Testing the correlations of five spins 3/2

Let Cᵢⱼ = 4⟨Sᵢ·Sⱼ⟩, with ħ = 1. Does any state have these values?
  (a) C₁₂ = −1, C₁₃ = −6.5, C₁₄ = 0.5, C₁₅ = −11, C₂₃ = −2, C₂₄ = 0.5, C₂₅ = −4.5, C₃₄ = −11, C₃₅ = −1, C₄₅ = −1.5
  (b) C₁₂ = −6.9, C₁₃ = −6.4, C₁₄ = 4.4, C₁₅ = −13.9, C₂₃ = 7.5, C₂₄ = −11.5, C₂₅ = 3.9, C₃₄ = −11.5, C₃₅ = 4.9, C₄₅ = −6.9
  (c) C₁₂ = 1.6, C₁₃ = −5.6, C₁₄ = −1.5, C₁₅ = −9.5, C₂₃ = −13.1, C₂₄ = −3, C₂₅ = −1.5, C₃₄ = −2, C₃₅ = −1.5, C₄₅ = −9.5

(a) Each lies in a pair's range, [−15, 9]. The total spin S of a group fixes Σ Sᵢ·Sⱼ over its pairs at [S(S+1) − Σ s(s+1)]/2, and two groups with largest spins a ≥ b have a scalar product of at least −b(a + 1). So sums of C have floors, which the tables test on each group of sites.

For three sites, the sum over all pairs is at least 4·(3/4 − 3·(15/4))/2, at S = 1/2. The sum from each site in turn to the rest, such as C₁₂ + C₁₃, is at least 4·(−3/2)·4.
sites | all pairs ≥ −21 | each site with the rest ≥ −24
1 2 3 | −9.5 | −7.5, −3, −8.5
1 2 4 | 0 | −0.5, −0.5, 1
1 2 5 | −16.5 | −12, −5.5, −15.5
1 3 4 | −17 | −6, −17.5, −10.5
1 3 5 | −18.5 | −17.5, −7.5, −12
1 4 5 | −12 | −10.5, −1, −12.5
2 3 4 | −12.5 | −1.5, −13, −10.5
2 3 5 | −7.5 | −6.5, −3, −5.5
2 4 5 | −5.5 | −4, −1, −6
3 4 5 | −13.5 | −12, −12.5, −2.5

For four sites, the sum over all pairs is at least 4·(0 − 4·(15/4))/2, at S = 0. The sum from each site in turn to the rest, such as C₁₂ + C₁₃ + C₁₄, is at least 4·(−3/2)·(11/2). The three ways of splitting them into two pairs give sums such as C₁₃ + C₁₄ + C₂₃ + C₂₄, of at least 4·(−3)·4.
sites | all pairs ≥ −30 | each site with the rest ≥ −33 | two against two ≥ −48
1 2 3 4 | −19.5 | −7, −2.5, −19.5, −10 | −7.5, −13.5, −18
1 2 3 5 | −26 | −18.5, −7.5, −9.5, −16.5 | −24, −15, −13
1 2 4 5 | −17 | −11.5, −5, −0.5, −17 | −14.5, −13, −6.5
1 3 4 5 | −30.5 | −17, −18.5, −12, −13.5 | −22.5, −30, −8.5
2 3 4 5 | −19.5 | −6, −14, −12, −7 | −16, −19, −4

So no state has them: C₁₃ + C₁₄ + C₁₅ + C₃₄ + C₃₅ + C₄₅ = −6.5 + 0.5 − 11 − 11 − 1 − 1.5 = −30.5 is 1.7% beyond its floor.

(b) Each lies in a pair's range, [−15, 9].

sites | all pairs ≥ −21 | each site with the rest ≥ −24
1 2 3 | −5.8 | −13.3, 0.6, 1.1
1 2 4 | −14 | −2.5, −18.4, −7.1
1 2 5 | −16.9 | −20.8, −3, −10
1 3 4 | −13.5 | −2, −17.9, −7.1
1 3 5 | −15.4 | −20.3, −1.5, −9
1 4 5 | −16.4 | −9.5, −2.5, −20.8
2 3 4 | −15.5 | −4, −4, −23
2 3 5 | 16.3 | 11.4, 12.4, 8.8
2 4 5 | −14.5 | −7.6, −18.4, −3
3 4 5 | −13.5 | −6.6, −18.4, −2

sites | all pairs ≥ −30 | each site with the rest ≥ −33 | two against two ≥ −48
1 2 3 4 | −24.4 | −8.9, −10.9, −10.4, −18.6 | −6, −6.5, −36.3
1 2 3 5 | −10.9 | −27.2, 4.5, 6, −5.1 | −8.9, −8.4, −4.5
1 2 4 5 | −30.9 | −16.4, −14.5, −14, −16.9 | −17.1, −39.2, −5.5
1 3 4 5 | −29.4 | −15.9, −13, −14, −15.9 | −16.1, −38.7, −4
2 3 4 5 | −13.6 | −0.1, 0.9, −29.9, 1.9 | −14.2, −7, −6

So no state has them: C₁₂ + C₁₄ + C₁₅ + C₂₄ + C₂₅ + C₄₅ = −6.9 + 4.4 − 13.9 − 11.5 + 3.9 − 6.9 = −30.9 is 3.0% beyond its floor.

(c) Each lies in a pair's range, [−15, 9].

sites | all pairs ≥ −21 | each site with the rest ≥ −24
1 2 3 | −17.1 | −4, −11.5, −18.7
1 2 4 | −2.9 | 0.1, −1.4, −4.5
1 2 5 | −9.4 | −7.9, 0.1, −11
1 3 4 | −9.1 | −7.1, −7.6, −3.5
1 3 5 | −16.6 | −15.1, −7.1, −11
1 4 5 | −20.5 | −11, −11, −19
2 3 4 | −18.1 | −16.1, −15.1, −5
2 3 5 | −16.1 | −14.6, −14.6, −3
2 4 5 | −14 | −4.5, −12.5, −11
3 4 5 | −13 | −3.5, −11.5, −11

sites | all pairs ≥ −30 | each site with the rest ≥ −33 | two against two ≥ −48
1 2 3 4 | −23.6 | −5.5, −14.5, −20.7, −6.5 | −23.2, −15, −9
1 2 3 5 | −29.6 | −13.5, −13, −20.2, −12.5 | −29.7, −22.5, −7
1 2 4 5 | −23.4 | −9.4, −2.9, −14, −20.5 | −15.5, −20.4, −10.9
1 3 4 5 | −29.6 | −16.6, −9.1, −13, −20.5 | −14.5, −26.6, −18.1
2 3 4 5 | −30.6 | −17.6, −16.6, −14.5, −12.5 | −8, −26.1, −27.1

So no state has them: C₂₃ + C₂₄ + C₂₅ + C₃₄ + C₃₅ + C₄₅ = −13.1 − 3 − 1.5 − 2 − 1.5 − 9.5 = −30.6 is 2.0% beyond its floor.